A sum of squares for the Hubbard model on a hexagon

The operator cᵢσ removes an electron of spin σ, with nᵢσ = c†ᵢσcᵢσ and nᵢ = nᵢ↑ + nᵢ↓. Summing over both spins, over all sites and over the bonds 1–2, 1–6, 2–3, 3–4, 4–5, 5–6, H = −Σ t(c†ᵢσcⱼσ + h.c.) + Σ U nᵢ↑nᵢ↓. There are N particles. Enclose the lowest eigenvalue E₀ for
  (a) t = 3; U = 1; N = 5
  (b) t = 1; U = 3; N = 2

Bounds are rounded outwards (lower ones down, upper ones up). Unless stated otherwise, percentages come from the rounded numbers as printed.

(a) The aim is to write the energy as a constant plus squares A†A, whose means cannot be negative. H is unchanged by complex conjugation, ↑ ↔ ↓ and the site permutations (1 2 3 4 5 6) and (1 3)(4 6). Average the ground state over the group that these generate, and write ≃ between operators that then have equal means. Then H ≃ −72c†₁↑c₂↑ + 6n₁↑n₁↓. Take
  A₁ = 2c₁↑ + c₂↑ − 6c₃↑ + 8c₄↑ − 6c₅↑
    A₁†A₁ = 4n₁↑ + n₂↑ + 36n₃↑ + 64n₄↑ + 36n₅↑ + (2c†₁↑c₂↑ − 12c†₁↑c₃↑ + 16c†₁↑c₄↑ − 12c†₁↑c₅↑ − 6c†₂↑c₃↑ + 8c†₂↑c₄↑ − 6c†₂↑c₅↑ − 48c†₃↑c₄↑ + 36c†₃↑c₅↑ − 48c†₄↑c₅↑ + h.c.) ≃ 141n₁↑ − 200c†₁↑c₂↑ + 40c†₁↑c₃↑ + 20c†₁↑c₄↑
  A₂ = 2c†₁↑ + 2c†₂↑ + c†₃↑ + 2c†₄↑ + 2c†₅↑ + 2c†₆↑
    A₂†A₂ = 21 − 4n₁↑ − 4n₂↑ − n₃↑ − 4n₄↑ − 4n₅↑ − 4n₆↑ − (4c†₁↑c₂↑ + 2c†₁↑c₃↑ + 4c†₁↑c₄↑ + 4c†₁↑c₅↑ + 4c†₁↑c₆↑ + 2c†₂↑c₃↑ + 4c†₂↑c₄↑ + 4c†₂↑c₅↑ + 4c†₂↑c₆↑ + 2c†₃↑c₄↑ + 2c†₃↑c₅↑ + 2c†₃↑c₆↑ + 4c†₄↑c₅↑ + 4c†₄↑c₆↑ + 4c†₅↑c₆↑ + h.c.) ≃ 21 − 21n₁↑ − 40c†₁↑c₂↑ − 40c†₁↑c₃↑ − 20c†₁↑c₄↑
  (Σn − 5) ≃ −5 + 12n₁↑, whose mean is 0
Let W = 3A₁†A₁ + 3A₂†A₂ − 30(Σn − 5), and compare it with the energy term by term:
operator | coefficient in W | in 10H
c†₁↑c₂↑ | 3·(−200) + 3·(−40) = −720 | −720
n₁↑n₁↓ | 0 | 60
n₁↑ | 3·141 + 3·(−21) − 30·12 = 0 | 0
c†₁↑c₃↑ | 3·40 + 3·(−40) = 0 | 0
c†₁↑c₄↑ | 3·20 + 3·(−20) = 0 | 0
1 | 3·21 − 30·(−5) = 213 | 0
So 10H ≃ W − 213 + 60n₁↑n₁↓. As ⟨W⟩ ≥ 0 and products of n's have means in [0, 1] and the other terms in [−½, ½], E₀ ≥ −213/10 = −21.3.

For an upper bound, take the product (unnormalized; a ket lists its sites' occupations 0, ↑, ↓ or 2, and its own creation operators stand in the order of those sites, ↑ before ↓):
  2|200⟩ + 2|↑↓0⟩ + 3|↑0↓⟩ − 2|↓↑0⟩ − 3|↓0↑⟩ + 2|020⟩ + 3|0↑↓⟩ − 3|0↓↑⟩ + 4|002⟩ on sites 1, 5 and 6, with ⟨c†₁↑c₆↑⟩ = ⟨c†₁↓c₆↓⟩ = ⟨c†₅↑c₆↑⟩ = ⟨c†₅↓c₆↓⟩ = 6/17, ⟨n₁↑n₁↓⟩ = ⟨n₅↑n₅↓⟩ = 1/17, ⟨n₆↑n₆↓⟩ = 4/17
  3|2↑0⟩ + 4|20↑⟩ − 4|↑20⟩ − 3|↑↑↓⟩ + 6|↑↓↑⟩ − 4|↑02⟩ − 3|↓↑↑⟩ + 4|02↑⟩ − 3|0↑2⟩ on sites 2, 3 and 4, with ⟨c†₂↑c₃↑⟩ = ⟨c†₂↓c₃↓⟩ = ⟨c†₃↑c₄↑⟩ = ⟨c†₃↓c₄↓⟩ = 6/17, ⟨n₂↑n₂↓⟩ = ⟨n₄↑n₄↓⟩ = 25/136, ⟨n₃↑n₃↓⟩ = 4/17
The blocks are created one after another. Between two of them, hopping has mean 0, and densities are independent. This gives −48·(6/17) = −288/17 from the hopping and 2·(1/17) + 2·(25/136) + 2·(4/17) = 65/68 from the interaction. So ⟨H⟩ = −1087/68 ≤ −15.9852.

Hence −21.3 ≤ E₀ ≤ −15.9852, a gap of 31% of the energy that the trial state gains by hopping (16.941). Numerically (uncertified) E₀ ≈ −20.0312, so the upper bound has 76% of the slack.

(b) Average as before. Then H ≃ −24c†₁↑c₂↑ + 18n₁↑n₁↓. Take
  A₁ = n₃↓ − n₄↓ − c†₃↓c₄↓ + c†₄↓c₃↓ − n₄↑n₄↓
    A₁†A₁ = 2n₃↓ + 2n₄↓ − 4n₃↓n₄↓ + 3n₄↑n₄↓ − 2n₃↓n₄↑n₄↓ − (2c†₃↓c₄↓ + n₄↑c†₃↓c₄↓ + h.c.) ≃ 4n₁↑ − 4c†₁↑c₂↑ + 3n₁↑n₁↓ − 4n₁↑n₂↑ − 2n₁↑c†₁↓c₂↓ − 2n₁↑n₁↓n₂↑
  A₂ = c†₄↑c₄↓ − c†₄↑c₅↓ (a G condition, as squares of one-body operators are called)
    A₂†A₂ = n₄↓ + n₅↓ − n₄↑n₄↓ − n₄↑n₅↓ − (c†₄↓c₅↓ − n₄↑c†₄↓c₅↓ + h.c.) ≃ 2n₁↑ − 2c†₁↑c₂↑ − n₁↑n₁↓ − n₁↑n₂↓ + 2n₁↑c†₁↓c₂↓
  (Σn − 2) ≃ −2 + 12n₁↑, whose mean is 0
Let W = 4A₁†A₁ + 4A₂†A₂ − 2(Σn − 2):
operator | in W | in H
c†₁↑c₂↑ | 4·(−4) + 4·(−2) = −24 | −24
n₁↑n₁↓ | 4·3 + 4·(−1) = 8 | 18
n₁↑ | 4·4 + 4·2 − 2·12 = 0 | 0
n₁↑n₂↑ | 4·(−4) = −16 | 0
n₁↑n₁↓n₂↑ | 4·(−2) = −8 | 0
n₁↑c†₁↓c₂↓ | 4·(−2) + 4·2 = 0 | 0
n₁↑n₂↓ | 4·(−1) = −4 | 0
1 | −2·(−2) = 4 | 0
So H ≃ W − 4 + 10n₁↑n₁↓ + 16n₁↑n₂↑ + 4n₁↑n₂↓ + 8n₁↑n₁↓n₂↑. Thus E₀ ≥ −4.

For an upper bound, fill the orbital (1, 1, 1, 1, 1, 1) with both spins. Then γᵢⱼ = ⟨c†ᵢcⱼ⟩ for one spin is the sum of vᵢvⱼ/|v|² over the orbitals v, so γ₁₁ = γ₂₂ = γ₃₃ = γ₄₄ = γ₅₅ = γ₆₆ = γ₁₂ = γ₁₆ = γ₂₃ = γ₃₄ = γ₄₅ = γ₅₆ = 1/6. By Wick's theorem, ⟨nᵢnⱼ⟩ = γᵢᵢγⱼⱼ − γᵢⱼ², without the last term for opposite spins, so ⟨n₁↑n₁↓⟩ = ⟨n₂↑n₂↓⟩ = ⟨n₃↑n₃↓⟩ = ⟨n₄↑n₄↓⟩ = ⟨n₅↑n₅↓⟩ = ⟨n₆↑n₆↓⟩ = 1/36. This gives −24·(1/6) = −4 from the hopping and 18·(1/36) = 1/2 from the interaction. So ⟨H⟩ = −7/2 = −3.5.

Hence −4 ≤ E₀ ≤ −3.5, a gap of 13% of the energy that the trial state gains by hopping (4). Numerically E₀ ≈ −3.7251, so the lower bound has 55% of the slack. Of the unrounded lower bound's slack in the ground state, in shares rounded to add up, the squares in turn hold 28%, 11%, and the leftover terms 61%.